Density-matrix bounds for phosphaethene (H₂CPH) as the C–H2 bond stretches, (8e, 7o)

The model geometry is planar Cs, with these bond lengths in Å: C–P 1.67; C–H1 1.09; C–H2 1.09; P–H3 1.43. Angles: H1–C–P 119°, H2–C–P 125°, H3–P–C 97°. Dihedral: H1–C–P–H3 180°. From there C–H2 is set to r = 0.9, 1.09, 1.3, 1.6, 1.9, 2.2 and 2.7 Å, the pieces moving rigidly. At each point H is the Coulomb Hamiltonian of 8 electrons in the 7 natural orbitals of a ¹A′ CASSCF/cc-pVDZ solution, with 8 inner orbitals (7 a′, 1 a″) kept full. This finite model is defined by its integrals in double precision, and its lower bounds say nothing about the continuum.

Orbitals at 1.09 Å (Cs labels; main atomic weights):
1 (a′): on P; P 3p 49%, P 3s 36%
2 (a′): σ(C–H); H1/H2 1s 44%, C 2s 30%
3 (a′): σ(C–H); C 2p 55%, H1 1s 22%
4 (a″): π(C–P); P 3p 51%, C 2p 48%
5 (a″): π*(C–P); C 2p 51%, P 3p 49%
6 (a′): σ*(C–H); H2 1s 29%, C 2s 28%, H1 1s 25%
7 (a′): σ*(C–H); C 2p 38%, H1 1s 28%

E(r) is H's lowest singlet eigenvalue, in millihartree (mEh) from −380.308 hartree. The correlation energy will mean its depth below the restricted Hartree–Fock solution of H that is reached from Φ, the closed-shell determinant of these orbitals with most weight in that state. How do the lower bounds hold up along this path, and do MP2 or coupled cluster fall below them?

Energy bounds are rounded outwards (lower ones down, upper ones up), and MP2, CCSD and CCSD(T) energies towards E. The bounds' gaps, and the percentages that follow, come from the printed numbers.

⟨H⟩ is linear in the one- and two-electron density matrices (the moments), so its minimum under conditions that every state obeys is a lower bound, here certified in interval arithmetic. The minimizing moments are called the optimum. With annihilators a, occupations n = a†a and their total N, ⟨B†B⟩ ≥ 0 for any linear combination B of monomials aa (D), a†a† (Q) or a†a (G). For aaa (T1) or a†aa (T2), the three-electron terms cancel in ⟨B†B + BB†⟩ ≥ 0. The moments are spin-invariant, and obey the sum rules ⟨X(N − 8)⟩ = ⟨XS_z⟩ = 0 for X = 1 or a†a.

Full CI gives the trial state Ψ (¹A′), which is numerically exact, so the gaps below are the lower bounds' own slack.
r | natural occupations | weight of Φ | correlation energy | E ≤
0.9 Å | 2.00 1.99 1.98 1.90 0.11 0.02 0.01 | 0.93 | 66.1 | −32.298
1.09 Å | 2.00 1.98 1.98 1.90 0.11 0.02 0.02 | 0.93 | 71.2 | −71.619
1.3 Å | 2.00 1.98 1.96 1.90 0.11 0.04 0.02 | 0.92 | 78.7 | −56.107
1.6 Å | 1.99 1.98 1.92 1.89 0.11 0.08 0.02 | 0.89 | 92.8 | −9.492
1.9 Å | 1.99 1.98 1.89 1.83 0.18 0.12 0.02 | 0.85 | 111 | 31.977
2.2 Å | 1.99 1.98 1.88 1.69 0.32 0.12 0.02 | 0.78 | 135 | 59.986
2.7 Å | 1.98 1.98 1.87 1.42 0.59 0.13 0.02 | 0.65 | 181 | 81.973

Lower bounds, with each gap as a share of the correlation energy:
r | DQ | DQG | DQG+T1 | DQG+T1+T2
0.9 Å | −171.8 (211%) | −36.84 (6.9%) | −33.312 (1.5%) | −32.385 (0.13%)
1.09 Å | −227.6 (219%) | −77.04 (7.6%) | −72.880 (1.8%) | −71.742 (0.17%)
1.3 Å | −235.0 (227%) | −62.51 (8.1%) | −57.786 (2.1%) | −56.295 (0.24%)
1.6 Å | −217 (224%) | −17.32 (8.4%) | −11.90 (2.6%) | −9.800 (0.33%)
1.9 Å | −197 (206%) | 22.95 (8.1%) | 29.00 (2.7%) | 31.557 (0.38%)
2.2 Å | −183 (180%) | 50.29 (7.2%) | 56.82 (2.3%) | 59.510 (0.35%)
2.7 Å | −179 (144%) | 72.18 (5.4%) | 78.94 (1.7%) | 81.511 (0.26%)
mean seconds | 0.05 | 0.09 | 0.2 | 1.3

Next is the DQG optimum, uncertified. An eigenvalue is the least value of a condition's mean square over B with coefficients of norm 1 (– if above −10⁻⁵).
r | DQG gap | largest difference from Ψ's occupations | T1 eigenvalue | T2 eigenvalue | gap closed by T1
0.9 Å | 4.542 | 0.0050 | −0.0032 | −0.0049 | 78%
1.09 Å | 5.421 | 0.0066 | −0.0037 | −0.0056 | 77%
1.3 Å | 6.403 | 0.0085 | −0.0048 | −0.0085 | 74%
1.6 Å | 7.828 | 0.011 | −0.0072 | −0.013 | 69%
1.9 Å | 9.027 | 0.013 | −0.0098 | −0.017 | 67%
2.2 Å | 9.696 | 0.014 | −0.012 | −0.022 | 67%
2.7 Å | 9.793 | 0.012 | −0.016 | −0.027 | 69%

At 1.09 Å, Ψ has the leading weights |2222000⟩ 0.927, |2220200⟩ 0.048, |2112011⟩ 0.0068 (digits are occupations of that point's natural orbitals, in order). The DQG optimum violates T1, for example on orbitals 2, 3 [σ(C–H)], 5 [π*(C–P)] and 6 [σ*(C–H)]. Take B₁ = a₆↑a₅↓a₅↑, B₂ = a₆↑a₃↓a₃↑ and B₃ = a₆↑a₂↓a₂↑ (braces are anticommutators).
rounded mean of | Ψ | DQG
{B₁†, B₁} = n₅↑n₅↓n₆↑ + (1−n₅↑)(1−n₅↓)(1−n₆↑) = 1 − n₅↑ − n₅↓ − n₆↑ + n₅↑n₅↓ + n₅↑n₆↑ + n₅↓n₆↑ | 0.9351 | 0.9364
{B₂†, B₂} = n₃↑n₃↓n₆↑ + (1−n₃↑)(1−n₃↓)(1−n₆↑) | 0.0091 | 0.0099
{B₃†, B₃} = n₂↑n₂↓n₆↑ + (1−n₂↑)(1−n₂↓)(1−n₆↑) | 0.0027 | 0.0024
{B₁†, B₂} = [n₆↑ + (1−n₆↑)]a†₅↑a†₅↓a₃↓a₃↑ = a†₅↑a†₅↓a₃↓a₃↑ | −0.0054 | −0.0009
{B₁†, B₃} = [n₆↑ + (1−n₆↑)]a†₅↑a†₅↓a₂↓a₂↑ = a†₅↑a†₅↓a₂↓a₂↑ | −0.0185 | −0.0453
{B₂†, B₃} = [n₆↑ + (1−n₆↑)]a†₃↑a†₃↓a₂↓a₂↑ = a†₃↑a†₃↓a₂↓a₂↑ | 0.0040 | 0.0053
For B = B₁ − 6B₂ + 13B₃, the last column gives ⟨B†B + BB†⟩ = 0.9364 + 36×0.0099 + 169×0.0024 + 12×0.0009 − 26×0.0453 − 156×0.0053 = −0.2954, against 0.6788 in Ψ. Alone, this 3×3 block gives E ≥ −76.85, closing 3.5% of the gap.

That optimum also violates T2, for example on orbitals 2 [σ(C–H)], 4 [π(C–P)], 5 [π*(C–P)] and 6 [σ*(C–H)]. Take B₁ = a†₆↓a₅↑a₂↑ and B₂ = a†₅↓a₅↑a₄↑.
rounded mean of | Ψ | DQG
{B₁†, B₁} = n₂↑n₅↑(1−n₆↓) + (1−n₂↑)(1−n₅↑)n₆↓ = n₆↓ + n₂↑n₅↑ − n₂↑n₆↓ − n₅↑n₆↓ | 0.0560 | 0.0561
{B₂†, B₂} = n₄↑n₅↑(1−n₅↓) + (1−n₄↑)(1−n₅↑)n₅↓ | 0.0015 | 0.0008
{B₁†, B₂} = −[n₅↑ + (1−n₅↑)]a†₂↑a†₅↓a₆↓a₄↑ = −a†₂↑a†₅↓a₆↓a₄↑ | −0.0069 | −0.0113
In the last column the cross term's size exceeds the Cauchy–Schwarz limit √(0.0561×0.0008) = 0.0067. For B = B₁ + 4B₂, ⟨B†B + BB†⟩ = 0.0561 + 16×0.0008 − 8×0.0113 = −0.0215, against 0.0248 in Ψ. Alone, this 2×2 block gives E ≥ −76.91, closing 2.4% of the gap.

At 2.7 Å, where the DQG gap is largest in mEh, Ψ has the leading weights |2222000⟩ 0.649, |2220200⟩ 0.262, |2202020⟩ 0.033. The DQG optimum violates T2, for example on orbitals 3 [π(C–P)], 4 [σ(C–H2)], 5 [σ*(C–H2)] and 6 [π*(C–P)]. Take B₁ = a†₅↓a₆↑a₄↑ and B₂ = a†₆↓a₆↑a₃↑.
rounded mean of | Ψ | DQG
{B₁†, B₁} = n₄↑(1−n₅↓)n₆↑ + (1−n₄↑)n₅↓(1−n₆↑) = n₅↓ − n₄↑n₅↓ + n₄↑n₆↑ − n₅↓n₆↑ | 0.302 | 0.305
{B₂†, B₂} = n₃↑n₆↑(1−n₆↓) + (1−n₃↑)(1−n₆↑)n₆↓ | 0.012 | 0.003
{B₁†, B₂} = −[n₆↑ + (1−n₆↑)]a†₄↑a†₆↓a₅↓a₃↑ = −a†₄↑a†₆↓a₅↓a₃↑ | −0.050 | −0.059
In the last column the cross term's size exceeds the Cauchy–Schwarz limit √(0.305×0.003) = 0.030. For B = B₁ + 4B₂, ⟨B†B + BB†⟩ = 0.305 + 16×0.003 − 8×0.059 = −0.119, against 0.094 in Ψ. Alone, this 2×2 block gives E ≥ 72.60, closing 4.3% of the gap.

That optimum also violates T1, for example on orbitals 3 [π(C–P)], 4 [σ(C–H2)], 5 [σ*(C–H2)] and 6 [π*(C–P)]. Take B₁ = a₅↑a₃↓a₃↑ and B₂ = a₆↑a₄↓a₃↑.
rounded mean of | Ψ | DQG
{B₁†, B₁} = n₃↑n₃↓n₅↑ + (1−n₃↑)(1−n₃↓)(1−n₅↑) = 1 − n₃↑ − n₃↓ − n₅↑ + n₃↑n₃↓ + n₃↑n₅↑ + n₃↓n₅↑ | 0.300 | 0.301
{B₂†, B₂} = n₃↑n₄↓n₆↑ + (1−n₃↑)(1−n₄↓)(1−n₆↑) | 0.013 | 0.007
{B₁†, B₂} = [n₃↑ + (1−n₃↑)]a†₃↓a†₅↑a₆↑a₄↓ = a†₃↓a†₅↑a₆↑a₄↓ | 0.050 | 0.059
In the last column the cross term's size exceeds the Cauchy–Schwarz limit √(0.301×0.007) = 0.046. For B = B₁ − 4B₂, ⟨B†B + BB†⟩ = 0.301 + 16×0.007 − 8×0.059 = −0.059, against 0.108 in Ψ. Alone, this 2×2 block gives E ≥ 72.30, closing 1.2% of the gap.

MP2, CCSD (iterated from the CISD amplitudes) and CCSD(T) are floating-point values for the same H, on the restricted Hartree–Fock solution that Φ relaxes to. A value below a lower bound is marked with the first rung that shows it. Unmarked values lie above E.
r | HOMO–LUMO gap (hartree) | MP2 | CCSD | CCSD(T)
0.9 Å | 0.49 | −11.8 | −32.02 | −32.190
1.09 Å | 0.49 | −49.2 | −71.31 | −71.497
1.3 Å | 0.49 | −30.9 | −55.69 | −55.942
1.6 Å | 0.49 | 21.5 | −8.79 | −9.23
1.9 Å | 0.49 | 71.7 | 33.22 | 32.37
2.2 Å | 0.39 | 111.2 | 62.0 | 60.38
2.7 Å | 0.28 | 152.1 | 85.2 | 81.46 < DQG+T1+T2
CCSD(T) is below this H's exact energy at 2.7 Å, by at least 81.511 − 81.46 = 0.051 mEh (0.028% of the correlation energy).

One point's lower bound and another's upper bound enclose E(2.7 Å) − E(1.09 Å), which the trial energies put at 153.592.
conditions | at least | at most | width over that
DQG | 72.18 − (−71.619) = 143.799 | 81.973 − (−77.04) = 159.013 | 9.9%
DQG+T1 | 78.94 − (−71.619) = 150.559 | 81.973 − (−72.880) = 154.853 | 2.8%
DQG+T1+T2 | 81.511 − (−71.619) = 153.13 | 81.973 − (−71.742) = 153.715 | 0.38%
DQG proves that 1.09 Å is the lowest of these points in this orbital space, whereas DQ cannot rule out 0.9 Å, 1.3 Å, 1.6 Å, 1.9 Å, 2.2 Å or 2.7 Å.